Casimir bounds for spins 1 and 5/2 on a polyhedron of 4 triangles, 2 pentagons and 4 hexagons

Sites 1, 2, 3, 5…13, 15 have spin s = 1; sites 4, 14 have spin s = 5/2. H = Σ J Sᵢ·Sⱼ over 23 bonds:
J = 3 on 3–4, 4–5, 13–14, 14–15
J = 1 on the path 5–6–…–13, 1–2, 1–3, 1–12, 2–3, 2–10, 4–14, 5–7, 6–10, 8–15, 9–15, 11–13
Bound E₀, the lowest of its 5.7×10⁷ energies, by splitting H into solvable pieces.

Bounds are rounded outwards (lower ones down, upper ones up). Gaps, the slack and its shares come from the printed numbers.

If H is a sum of pieces, E₀ is at least the sum of their lowest eigenvalues. S(A) sums the spins on the sites A, so S(A)² = Σ s(s+1) + 2Σ Sᵢ·Sⱼ. Two such spins of sizes a and b, coupled to c (written a ⊗ b → c), have S(A)·S(B) = [c(c+1) − a(a+1) − b(b+1)]/2. Images are under the 4 symmetries generated by (1 7)(2 6)(3 5)(8 12)(9 11)(13 15) and (1 8)(2 9)(3 15)(4 14)(5 13)(6 11)(7 12).

Minimizing each bond, E₀ ≥ −18×1×(1 + 1) − 4×3×1×(5/2 + 1) − (5/2)×(5/2 + 1) = −86.75. That would need S₁₀·S(2,6,9,11) = −4×2 = −8, below its minimum −5.

A star is a site with some of its neighbours. A linear program shares the couplings among stars:
  0.5 S₁₀·S(2,6,9,11) ≥ −0.5×1×(4 + 1) = −2.5
  0.5 S₁·S(2,3,12) ≥ −0.5×1×(3 + 1) = −2; likewise S₇·S(5,6,8), S₈·S(7,9,15) and S₁₂·S(1,11,13)
  0.5 S₂·S(1,3,10) ≥ −0.5×1×(3 + 1) = −2; likewise S₆·S(5,7,10), S₉·S(8,10,15) and S₁₁·S(10,12,13)
  0.5 S₃·S(1,2,4) ≥ −0.5×1×(9/2 + 1) = −2.75; likewise S₅·S(4,6,7), S₁₃·S(11,12,14) and S₁₅·S(8,9,14)
  0.5 S₄·S(3,5,14) ≥ −0.5×(5/2)×(9/2 + 1) = −6.875; likewise S₁₄·S(4,13,15)
  2 S₄·S(3,5) ≥ −2×2×(5/2 + 1) = −14; likewise S₁₄·S(13,15)
Pairs in several pieces get their full J: 2×0.5 = 1 on 1–2, 1–3, 1–12, 2–3, 2–10, 4–14; 2 + 2×0.5 = 3 on 3–4 (and pairs equivalent by symmetry). So E₀ ≥ −2.5 − 4×2 − 4×2 − 4×2.75 − 2×6.875 − 2×14 = −71.25. No weights do better: ⟨Sᵢ·Sⱼ⟩ = −1.75 on 1–2, 6–7, 8–9, 11–12; −1 on 1–3, 2–3, 5–6, 5–7, 8–15, 9–15, 11–13, 12–13; −1.25 on 1–12, 2–10, 6–10, 7–8, 9–10, 10–11; −3.5 on 3–4, 4–5, 13–14, 14–15; −6.75 on 4–14 obeys all such inequalities at this energy. But it makes S(1,2,3)² = 6 + 2×(−1.75 − 2×1) = −1.5, below its minimum 0.

Adding triangles:
  S₁₀·S(2,6,9,11) ≥ −1×(4 + 1) = −5
  0.5 S₄·S(3,5,14) ≥ −0.5×(5/2)×(9/2 + 1) = −6.875; likewise S₁₄·S(4,13,15)
  0.5 S(1,2,3)² ≥ 0; likewise S(5,6,7)², S(8,9,15)² and S(11,12,13)²
  2.5 S₄·S(3,5) ≥ −2.5×2×(5/2 + 1) = −17.5; likewise S₁₄·S(13,15)
  S₁·S₁₂ ≥ −1×(1 + 1) = −2; likewise S₇·S₈
Pairs in several pieces get their full J: 2.5 + 0.5 = 3 on 3–4; 2×0.5 = 1 on 4–14 (and pairs equivalent by symmetry). Subtract the squares' s(s+1) terms, 6×2 = 12. So E₀ ≥ −5 − 2×6.875 − 2×17.5 − 2×2 − 12 = −69.75.

S(A)², S(B)² and S(A)·S(B) commute, so mixed pieces are solvable too, bonded or not:
  S₁₀·S(2,6,9,11) ≥ −1×(4 + 1) = −5
  −0.4 S(1,2)·S(3,4) + 0.3 S(1,2)² + 0.55 S(3,4)² is least at 1 ⊗ 3/2 → 5/2: −0.4×1.5 + 0.3×2 + 0.55×3.75 = 2.0625 [4 images]
  1.4 S₃·S(1,2,4) + 0.2 S(1,2,4)² is least at 1 ⊗ 7/2 → 5/2: 1.4×(−4.5) + 0.2×15.75 = −3.15 [4 images]
  0.5 S₄·S(3,5,14) ≥ −0.5×(5/2)×(9/2 + 1) = −6.875; likewise S₁₄·S(4,13,15)
  S₁·S₁₂ ≥ −1×(1 + 1) = −2; likewise S₇·S₈
Pairs in several pieces get their full J: 0.6 + 0.4 = 1 on 1–2; 1.4 − 0.4 = 1 on 1–3, 2–3; 0.4 − 0.4 = 0 on 1–4, 2–4; 1.4 + 1.1 + 0.5 = 3 on 3–4; 2×0.5 = 1 on 4–14 (and pairs equivalent by symmetry). Subtract the squares' s(s+1) terms, 6.2×2 + 3×8.75 = 38.65. So E₀ ≥ −5 + 4×2.0625 − 4×3.15 − 2×6.875 − 2×2 − 38.65 = −65.75.

Any state's mean energy bounds E₀ from above. A collinear state with 3, 5, 8, 10, 12, 14 down frustrates 1–2, 6–7, 9–15, 11–13 and gives −4×7.5 − 6.25 − 14×1 + 4×1 = −46.25. In a coupled state Sᵢ acts as gᵢS(A) (projection theorem), with g = 1 at first. Joining A to B adds the energy K times the product S(A)·S(B), where K = Σ J gᵢgⱼ over the bonds between them:
  Align S(3,5) to 2: g = 1/2.
  Align S(7,9) to 2: g = 1/2.
  Align S(10,12) to 2: g = 1/2.
  Align S(13,15) to 2: g = 1/2.
  S₁ with S₂, 1 ⊗ 1 → 0: product (0 − 2 − 2)/2 = −2, K = 1, energy −2.
  S(10,12) with S₁₁, 2 ⊗ 1 → 1: product (2 − 6 − 2)/2 = −3, K = 2×1×(1/2) = 1, energy −3; g scales by (6 − 3)/2 = 3/2 and −1/2.
  S₆ with S(10,11,12), 1 ⊗ 1 → 1: product (2 − 2 − 2)/2 = −1, K = 1×(3/4) = 0.75, energy −0.75; g scales by 1/2 and 1/2.
  S(7,9) with S₈, 2 ⊗ 1 → 1: product (2 − 6 − 2)/2 = −3, K = 2×1×(1/2) = 1, energy −3; g scales by (6 − 3)/2 = 3/2 and −1/2.
  S(3,5) with S₄, 2 ⊗ 5/2 → 1/2: product (0.75 − 6 − 8.75)/2 = −7, K = 2×3×(1/2) = 3, energy −21; g scales by (6 − 7)/0.75 = −4/3 and 7/3.
  S(3,4,5) with S(13,15), 1/2 ⊗ 2 → 5/2: product (8.75 − 0.75 − 6)/2 = 1, K = 0, energy 0; g scales by (0.75 + 1)/8.75 = 1/5 and 4/5.
  S(3,4,5,13,15) with S₁₄, 5/2 ⊗ 5/2 → 0: product (0 − 8.75 − 8.75)/2 = −8.75, K = 1×(7/15) + 2×3×(2/5) = 43/15, energy −301/12.
  S(6,10,11,12) with S(7,8,9), 1 ⊗ 1 → 0: product (0 − 2 − 2)/2 = −2, K = 1×(1/2)×(3/4) + 1×(3/8)×(3/4) = 21/32, energy −1.3125.
So E₀ ≤ −2 − 2×3 − 0.75 − 21 − 301/12 − 1.3125 = −2695/48, with S = 0.

method | certified E₀ | relative gap to −59.886
23 bonds | ≥ −86.750 | 45%
+ 67 stars | ≥ −71.250 | 19%
+ 4 triangles | ≥ −69.750 | 16%
13 pieces as above | ≥ −65.750 | 9.8%
best mixed pieces found on pairs, ≤ 6 connected sites, stars or bicliques (0.5 s) | ≥ −65.231 | 8.9%
SDP, ⟨O†O⟩ ≥ 0 for O linear in the spins (32 moments, <0.1 s) | ≥ −80.826 | 35%
SDP, O quadratic (1485 moments, 4 s) | ≥ −60.654 | 1.3%
collinear | ≤ −46.250 | 23%
coupled | ≤ −56.145 | 6.2%
matrix-product state (80 multiplets kept, S = 1, 5 s) | ≤ −59.886 | 0

Uncertified ⟨Sᵢ·Sⱼ⟩, averaged over images, in the matrix-product state (coupled state in brackets): −1.23 (−1.44) on 1–2, −0.43 (0.00) on 1–3, −1.18 (−0.75) on 1–12, −0.05 (0.00) on 2–3, −1.05 (−0.70) on 2–10, −3.38 (−3.50) on 3–4, −5.94 (−4.08) on 4–14. The last split's slack, −59.886 + 65.75 = 5.864, divides among its pieces by how far their means in that state (from unrounded correlations) exceed their minima:
piece | mean | minimum | share with images
S₁·S₁₂ | −1.18 | −2 | 28%
−0.4 S(1,2)·S(3,4) + 0.3 S(1,2)² + 0.55 S(3,4)² | 2.465 | 2.0625 | 27%
0.5 S₄·S(3,5,14) | −6.35 | −6.875 | 18%
S₁₀·S(2,6,9,11) | −4.20 | −5 | 14%
1.4 S₃·S(1,2,4) + 0.2 S(1,2,4)² | −2.96 | −3.15 | 13%